A lower bound from overlapping impurity models for a C₁₃H₁₃ anion with one hexagon in the Hubbard model

The neutral parent is C₁₃H₁₃, with the SMILES [CH2]C=C(C=C)C(=C)c1ccccc1. Its 13 carbons, numbered in that order, have one π orbital each, and the 13 bonds are 1–2–3–4–5, 6–7, 8–9–10–11–12–13, 3–6, 6–8 and 8–13. The Hamiltonian is H = −t Σ hᵢⱼ + U Σ nᵢ↑nᵢ↓, where hᵢⱼ = Σσ (c†ᵢσ cⱼσ + h.c.) hops along a bond. Here t = 1 and U = 2, so energies are in units of t.

We bound E₀, the lowest energy of this finite lattice model with 14 π electrons, by writing H as small impurity models plus free electrons.

Bounds are rounded outwards (lower ones down, upper ones up). Gaps and their percentages come from the printed numbers.

The Hückel levels are ±2.278, ±1.891, ±1.317, ±1 (twice), ±0.705 and 0, so 14 free electrons close a shell below a gap of 0.705. The best determinant found, which breaks spin symmetry with |n↑ − n↓| up to 0.35, gives −8.786 and a matrix-product state of bond dimension 320 gives E₀ ≤ −9.705. The difference, 0.919, serves as the correlation energy.

Let P be the spin-summed density matrix of free electrons at a temperature τ. For τ = 0.1, the best of seven tried for single atoms, the chemical potential is 0.35 and the occupations, each rounded from its full value, are over 1.99 (×6), 1.94, 0.05 and under 0.01 (×5). In P, atom i is tied to just one other orbital, its bath fᵢ ∝ Σ Pᵢⱼcⱼ over j ≠ i. Since 2n↑n↓ = (n − 1)² + (n − 1), we take from H, for each atom, the two-orbital piece (nᵢ − 1)² − vΣσ(c†ᵢσfᵢσ + h.c.) + a(nᵢ − 1) + b(Σσ f†ᵢσfᵢσ − 1), with fᵢ normalized. What remains has no interaction, and the lowest energies of all the parts add up to a lower bound, although the fᵢ overlap. A piece's lowest energy is taken over all electron numbers. Below, fᵢ is row i of 100P, rounded and without its smallest entries, for the first of the equivalent atoms; v, a and b are tuned; and the slack is the piece's mean in the symmetry-averaged trial state less its bound.

atoms | fᵢ ∝ | v | a | b | energy ≥ | slack
1, 5 | 83c₂ − 24c₃ + 24c₅ + 23c₇ − 17c₄ − 15c₆ + 5c₉ + 5c₁₃ − 4c₁₁ | 0.32 | −0.23 | 0.17 | −0.3366 | 0.036
2, 4 | 83c₁ + 51c₃ − 17c₅ − 15c₇ − 4c₈ | 0.63 | −0.75 | −0.5 | −0.8663 | 0.030
3 | 51c₂ + 51c₄ + 46c₆ − 24c₁ − 24c₅ − 23c₇ − 9c₉ − 9c₁₃ + 6c₁₁ | 0.53 | 0.02 | 0.55 | −0.7212 | 0.063
6 | 76c₇ + 46c₃ + 38c₈ − 15c₁ − 15c₅ − 4c₁₀ − 4c₁₂ | 0.51 | −0.62 | −0.39 | −0.6451 | 0.052
7 | 76c₆ + 23c₁ − 23c₃ + 23c₅ − 19c₉ − 19c₁₃ − 15c₂ − 15c₄ + 15c₁₁ | 0.14 | −0.35 | −0.05 | −0.0788 | 0.109
8 | 61c₉ + 61c₁₃ + 38c₆ − 30c₁₁ − 4c₂ − 4c₄ | 0.4 | −0.4 | −0.3 | −0.4521 | 0.076
9, 13 | 68c₁₀ + 61c₈ − 32c₁₂ − 19c₇ − 9c₃ + 5c₁ + 5c₅ | 0.41 | −0.41 | −0.3 | −0.4625 | 0.051
10, 12 | 68c₉ + 66c₁₁ − 32c₁₃ − 4c₆ | 0.59 | −0.26 | −0.16 | −0.7833 | 0.033
11 | 66c₁₀ + 66c₁₂ − 30c₈ + 15c₇ + 6c₃ − 4c₁ − 4c₅ | 0.34 | −0.43 | −0.22 | −0.3508 | 0.070

The 13 pieces add up to at least −7.1454. H's one-body matrix less theirs has eigenvalues e = −0.7785, −0.4009, 0.2209, 0.5519, 0.5597, 0.5634, 0.5694, 0.5701, 0.5705, 0.5710, 0.8595, 1.2350 and 1.9781, and the remainder is Σ e(n − 1) over those orbitals, plus (U/2)(14 − 13) = 1. With 14 electrons Σ e(n − 1) is at least −4.499, so E₀ ≥ 1 − 4.499 − 7.1454 = −10.6444. The 13 pieces' slacks add up to 0.670, which is 71% of the 0.9394 between this and the upper bound. The pieces take so much hopping that the gap at the Fermi level shrinks from 0.705 to almost nothing in the remainder.

With P unrounded, τ sets how far the baths reach. A piece can also be a bond with its baths (orthogonalized to it and each other), any one-body terms and tuned shares of U. Each bound is found and verified in about 0.2 s for atoms and 0.8 s for bonds, and gaps are shares of the correlation energy.

τ | neighbours' share of Σ Pᵢⱼ², i ≠ j | E₀ ≥ from 13 atoms | gap | E₀ ≥ from 13 bonds | gap
0.1 | 86% | −10.584 | 96% | −10.011 | 33%
0.2 | 89% | −10.612 | 99% | −10.028 | 35%
0.3 | 92% | −10.621 | 100% | −10.040 | 36%
0.5 | 96% | −10.595 | 97% | −10.022 | 34%
0.7 | 98% | −10.657 | 104% | −10.025 | 35%
1 | 99% | −10.799 | 119% | −10.066 | 39%
2 | 99.9% | −11.023 | 143% | −10.158 | 49%

At τ = 0.1, the 16 connected triples with their baths (up to six orbitals, 33 s) give E₀ ≥ −9.800, a gap of 10%. Without baths, the bounds and gaps are −14.384 (509%) for atoms, −12.565 (311%) for bonds, −10.986 (139%) for triples and −10.362 (71%) for connected sets of four. At best, −9.800 ≤ E₀ ≤ −9.705. At other U, the best of those temperatures give:

U | best determinant | E₀ ≤ | τ | E₀ ≥ from atoms | gap | τ | E₀ ≥ from bonds | gap
0.5 | −14.479 | −14.537 | 0.1 | −14.604 | 116% | 0.1 | −14.558 | 36%
1 | −12.578 | −12.811 | 0.1 | −13.060 | 107% | 0.1 | −12.889 | 33%
4 | −2.896 | −4.731 | 1 | −6.658 | 105% | 1 | −5.522 | 43%
8 | 3.759 | 2.066 | 2 | −0.833 | 171% | 2 | 0.708 | 80%